Bottom of the lowest band, from local energies, in a rhombohedral lattice with space group R3̄c

A particle in the infinite continuum has H = −∇² + V, where

V = −C₁ + 0.8 C₂
C₁ = cos(2x − y) + cos(x − 2y) + cos(x + y)
C₂ = cos(3x − 2y − z) − cos(3x − y + z) − cos(2x − 3y − z) + cos(2x + y + z) + cos(x − 3y + z) − cos(x + 2y − z)

The coordinates are the phases bᵢ·r of the conventional cell's reciprocal basis, so ∇² = ∂x² + ∂x∂y + ∂y² + 0.75∂z², with energies in units of ħ²b₁²/2m. Reciprocal vectors G = (h, j, l) have integer entries with j + l − h divisible by 3, and |G|² = h² + hj + j² + 0.75l². Bound the least energy E₀, which is measured from V's mean.

Bounds are rounded outwards (lower ones down, upper ones up). Percentages come from the printed numbers.

Term by term V ≥ −(1×3 + 0.8×6) = −7.8, and subdividing the cell proves V ≥ v = −3.3. To improve on E₀ ≥ −3.3, write H = (∇ + ∇S)†·(∇ + ∇S) + ε, with S real and periodic. Here ε = V + ∇²S − |∇S|² is the local energy of exp(−S). The first term is nonnegative and annihilates exp(−S), so min ε ≤ E₀ ≤ max ε (Barta).

Build S from C₁ and C₂. Each symmetrized wave C below has −∇²C = tC, so its coefficient in ∇Cᵢ·∇Cⱼ is that in CᵢCⱼ times (tᵢ + tⱼ − t)/2.

wave | t | size at most
C₁ | 3 | 3
C₂ | 7.75 | 6
C₃ = cos(x − 2z) + cos(y + 2z) + cos(x − y + 2z) | 4 | 3
C₄ = cos 3x + cos 3y + cos(3x − 3y) | 9 | 3
C₅ = cos(3x − 2y + 2z) + cos(3x − y − 2z) + cos(2x − 3y + 2z) + cos(2x + y − 2z) + cos(x − 3y − 2z) + cos(x + 2y + 2z) | 10 | 6
C₆ = cos(4x − 2y) + cos(2x − 4y) + cos(2x + 2y) | 12 | 3
C₇ = cos(4x − 3y + z) − cos(4x − y − z) − cos(3x − 4y + z) + cos(3x + y − z) + cos(x − 4y − z) − cos(x + 3y + z) | 13.75 | 6
C₈ = cos(4x − 2z) + cos(4y + 2z) + cos(4x − 4y + 2z) | 19 | 3
C₉ = cos(5x − 3y − z) − cos(5x − 2y + z) − cos(3x − 5y − z) + cos(3x + 2y + z) + cos(2x − 5y + z) − cos(2x + 3y − z) | 19.75 | 6
C₁₀ = cos(5x − 4y) + cos(5x − y) + cos(4x − 5y) + cos(4x + y) + cos(x − 5y) + cos(x + 4y) | 21 | 6
C₁₁ = cos(6x − 3y) + cos(3x − 6y) + cos(3x + 3y) | 27 | 3
C₁₂ = cos(5x + 2z) + cos(5y − 2z) + cos(5x − 5y − 2z) | 28 | 3
C₁₃ = cos(6x − 4y − 2z) + cos(6x − 2y + 2z) + cos(4x − 6y − 2z) + cos(4x + 2y + 2z) + cos(2x − 6y + 2z) + cos(2x + 4y − 2z) | 31 | 6

C₁² = 3/2 + C₁ + C₄ + (1/2) C₆, so |∇C₁|² = 9/2 + (3/2) C₁ − (3/2) C₄ − (3/2) C₆
C₁C₂ = −(1/2) C₂ − (1/2) C₇ + (1/2) C₉, so ∇C₁·∇C₂ = −(3/4) C₂ + (3/4) C₇ − (9/4) C₉
C₂² = 3 − C₁ − C₃ + C₅ − C₆ − C₈ + C₁₀ − C₁₁ − C₁₂ + (1/2) C₁₃, so |∇C₂|² = 93/4 − (25/4) C₁ − (23/4) C₃ + (11/4) C₅ − (7/4) C₆ + (7/4) C₈ − (11/4) C₁₀ + (23/4) C₁₁ + (25/4) C₁₂ − (31/8) C₁₃

For S = s₁C₁ + s₂C₂, ε has mean −4.5 s₁² − 23.25 s₂², and its terms include C₁ times −1 − 3 s₁ − 1.5 s₁² + 6.25 s₂² and C₂ times 0.8 − 7.75 s₂ + 1.5 s₁s₂.

The coefficients −1/3 and 16/155 would make ∇²S cancel V. Tuned for a term-by-term estimate, S = −0.16 C₁ + 0.1 C₂ gives
ε = −0.3477 − 0.4959 C₁ + 0.001 C₂ + 0.0575 C₃ + 0.0384 C₄ − 0.0275 C₅ + 0.0559 C₆ + 0.024 C₇ − 0.0175 C₈ − 0.072 C₉ + 0.0275 C₁₀ − 0.0575 C₁₁ − 0.0625 C₁₂ + 0.03875 C₁₃.
The waves add up to at most 3.5001 in size, so E₀ ≥ −3.848, which is no better than v.

Tuned for the true minimum, S = −0.23 C₁ + 0.073 C₂ gives
ε = −0.36194925 − 0.35604375 C₁ + 0.209065 C₂ + 0.03064175 C₃ + 0.07935 C₄ − 0.01465475 C₅ + 0.08867575 C₆ + 0.025185 C₇ − 0.00932575 C₈ − 0.075555 C₉ + 0.01465475 C₁₀ − 0.03064175 C₁₁ − 0.03330625 C₁₂ + 0.020649875 C₁₃.
Subdivision proves −1.163 ≤ ε ≤ 1.23 everywhere.

Since min ε is concave in S, it can be maximized numerically, and then proved by subdivision. The listed waves join S in order of their terms' sizes in the last ε above. The shortfall is measured from the upper end of −0.7301 ≤ E₀ ≤ −0.7300, which Ritz's method and a Schur complement give in 553 fully symmetric functions (the ground state is positive, so it has that symmetry).

waves in S | rounded coefficients of C₁, C₂ | E₀ ≥ | relative shortfall | time
C₁ and C₂ | −0.23, 0.073 | −1.155 | 58% | 1.6 s
+ C₆, C₉ | −0.24, 0.077 | −1.080 | 48% | 0.6 s
+ C₄, C₇, C₁₃ | −0.29, 0.089 | −0.991 | 36% | 0.7 s
+ C₃, C₅, C₈, C₁₀, C₁₁, C₁₂ | −0.31, 0.089 | −0.821 | 12% | 0.8 s

Second-order perturbation theory gives −1²×(3/2)/3 − 0.8²×3/7.75 ≈ −0.7477, which is provably too low, by about 2.4% of |E₀|.

Scale V by λ, and compare the first row's bound and relative shortfall with those of the Schur complement on the 5 functions of least t, which lowers λV among the rest to a floor proved afresh for each λ. Barta's bounds use the unrounded coefficients.

λ | E₀ at most | floor of λV | rounded coefficients in S | Barta | Schur
0.25 | −0.047507 | −0.824 | −0.080, 0.024 | −0.1056 (122%) | −0.047521 (0.029%)
1 | −0.7300 | −3.3 | −0.23, 0.073 | −1.155 (58%) | −0.743 (1.8%)
4 | −6.74 | −13.2 | −0.49, 0.19 | −7.67 (14%) | −8.80 (31%)
16 | −37.0 | −52.7 | −0.98, 0.49 | −39.3 (6.2%) | −55.7 (51%)

Barta's bound is the higher only at λ = 4 and 16.